Temple's bound for BeHe₂H₂⁹⁺ as a piece of the simple cubic lattice

Nuclei 1–5, of charges 2, 2, 1, 4, 1, are fixed at (0,1,1), (1,0,1), (1,1,0), (1,1,1) and (1,1,2), in units of 1.5. An electron in ℝ³, at distances r₁, …, r₅ from them, has H = −½Δ − 2/r₁ − 2/r₂ − 1/r₃ − 4/r₄ − 1/r₅ in atomic units. We enclose its ground energy E from a trial function's mean ⟨H⟩ and variance σ².

Bounds are rounded outwards (lower ones down, upper ones up), and gaps come from the printed numbers. Each basis's ⟨H⟩ and Eckart's numerator are rounded up, and ρ and Eckart's denominator down.

The point group C₂v makes the sites within {1,2} and {3,5} equivalent. The distances, which the sums use unrounded, are
site | to 1 | to 2 | to 3 | to 4 | to 5 | others' charge/distance, summed | ⟨H⟩ in its 1s orbital
1 | 0 | 2.12 | 2.12 | 1.5 | 2.12 | 4.55 | −6.52
3 | 2.12 | 2.12 | 0 | 1.5 | 3 | 4.89 | −4.97
4 | 1.5 | 1.5 | 1.5 | 0 | 1.5 | 4.00 | −12.0

The ground state has no node, so the group leaves it unchanged, and all trial functions below are invariant too. If ρ is at most the next level of that symmetry, then ⟨(H−E)(H−ρ)⟩ ≥ 0, so E ≥ ⟨H⟩ − σ²/(ρ − ⟨H⟩) once ⟨H⟩ < ρ. Birman–Schwinger with N Sturmian shells on each of the 5 sites and a bounded tail certifies these floors under the first three such levels:
N | lowest | second | third | time
2 | −18.1 | −11.0 | −8.35 | 20 ms
4 | −13.7 | −7.49 | −5.96 | 20 ms
6 | −12.7 | −7.11 | −5.47 | 50 ms
8 | −12.3 | −7.02 | −5.37 | 0.1 s
12 | −12.2 | −6.97 | −5.32 | 0.9 s
14 | −12.09 | −6.956 | −5.310 | 2.9 s
So take ρ = −6.96.

As a first trial function u, add up
3e^(−1.5r₄²) + 10e^(−8r₄²) + 7e^(−50r₄²).
With T = −½Δ and V = T − H, normalized u has ⟨T⟩ = 7.06, ⟨V⟩ = 18.95, ‖Tu‖² = 193.7, 2⟨Tu,Vu⟩ = 569.0 and ⟨V²⟩ = 568.7. So ⟨H⟩ is in [−11.89, −11.88] and σ² = ‖Hu‖² − ⟨H⟩² ≈ 193.7 − 569.0 + 568.7 − 141.2, from unrounded integrals, is at most 52.2, which gives E ≥ −11.89 − 52.2/4.92 ≥ −22.5.

Now give each site Gaussians with exponents 0.4×2.5ʲ, j = 0–31 for s, 1–10 for p, 1–6 for d and 2–4 for f, and keep their combinations of that symmetry; the interval integrals take 5.5 s. Temple uses the Ritz vector, and Lehmann's bound is Temple's maximized over the basis, which grows in j or in angular momentum, whichever gives the smaller σ². The split is the percentage of σ² within 0.03 of a site, from 0.03 to 0.3, and beyond 0.3 (uncertified).
basis | size | ⟨H⟩ | σ² ≤ | split | Temple | Lehmann | its gap/(−E)
s, j≤3 | 12 | −11.31 | 65.2 | 40/53/7 | −26.3 | −17.4 | 51%
s, j≤6 | 21 | −11.98 | 46.1 | 88/12/<1 | −21.2 | −15.9 | 33%
s, j≤10 | 33 | −12.00 | 9.22 | 98/1/1 | −13.9 | −13.4 | 12%
s, j≤15 | 48 | −12.002 | 1.06 | 90/1/9 | −12.22 | −12.21 | 1.7%
s, j≤20 | 63 | −12.0024 | 0.201 | 48/6/46 | −12.043 | −12.039 | 0.30%
sp, j≤20 | 113 | −12.0146 | 0.0998 | 97/<1/3 | −12.035 | −12.034 | 0.16%
sp, j≤25 | 128 | −12.01460 | 0.0136 | 73/3/24 | −12.0173 | −12.0172 | 0.022%
sp, j≤31 | 146 | −12.014608 | 0.00438 | 17/8/75 | −12.01548 | −12.01535 | 0.0062%
spd, j≤31 | 194 | −12.014723 | 0.00231 | 31/10/59 | −12.01518 | −12.01513 | 0.0034%
spdf, j≤31 | 224 | −12.014749 | 0.00153 | 45/10/45 | −12.01506 | −12.01503 | 0.0023%
In the last row Temple's bound is 0.00153/5.05 ≈ 0.00030 under ⟨H⟩, and beats the Sturmian floor −12.09.

Raising the top exponent from 3815 to 372529 divides σ² by 8.7 and lifts Temple's bound by 1.7, while the unrounded ⟨H⟩ moves by 9×10⁻⁵. A missing cusp costs variance in proportion to (charge × ψ)² at the site. The best ψ has |ψ| = 0.039 at {1,2}, |ψ| = 0.016 at {3,5} and |ψ| = 4.5 at {4}, which, counting every site, predicts shares of <1%, <1% and 100%; within 0.03 of the sites, the row s, j≤10 has <1%, <1% and 100%. In the row s, j≤3, Lehmann's vector cuts Temple's error, measured from −12.014749, 2.7-fold although only 43% of it is the wanted state; 36% is the last row's second Ritz state, at −6.94.

Leaving out some of the 224 functions moves the two unrounded bounds as follows:
left out | ⟨H⟩ rises by | Lehmann falls by
j>10 | 9.0×10⁻⁵ | 0.57
exponents up to 1 | 0.0059 | 0.0053
p | 0.0077 | 0.0034
d | 6.9×10⁻⁵ | 0.00016
f | 2.6×10⁻⁵ | 0.00010
those on {1,2} | 0.00062 | 0.00058
those on {3,5} | 6.2×10⁻⁵ | 0.00018
those on {4} | 3.3 | 1.6

With ρ = −11 from N = 2, Temple's last gap would be 0.0015 in place of 0.00030. Lehmann's method with two levels under ρ = −5.31 gives E ≥ −12.01496. Its floor for the second level of this symmetry, with the second Ritz value, puts that level in [−6.9400, −6.9382], which is [5.0747, 5.0768] above E. By Eckart's inequality, at most (⟨H⟩ − E)/(ρ − E) ≤ 0.00022/5.05 ≤ 4.4×10⁻⁵ of the last Ritz vector's squared norm lies outside the true state. Altogether −12.01496 ≤ E ≤ −12.014749.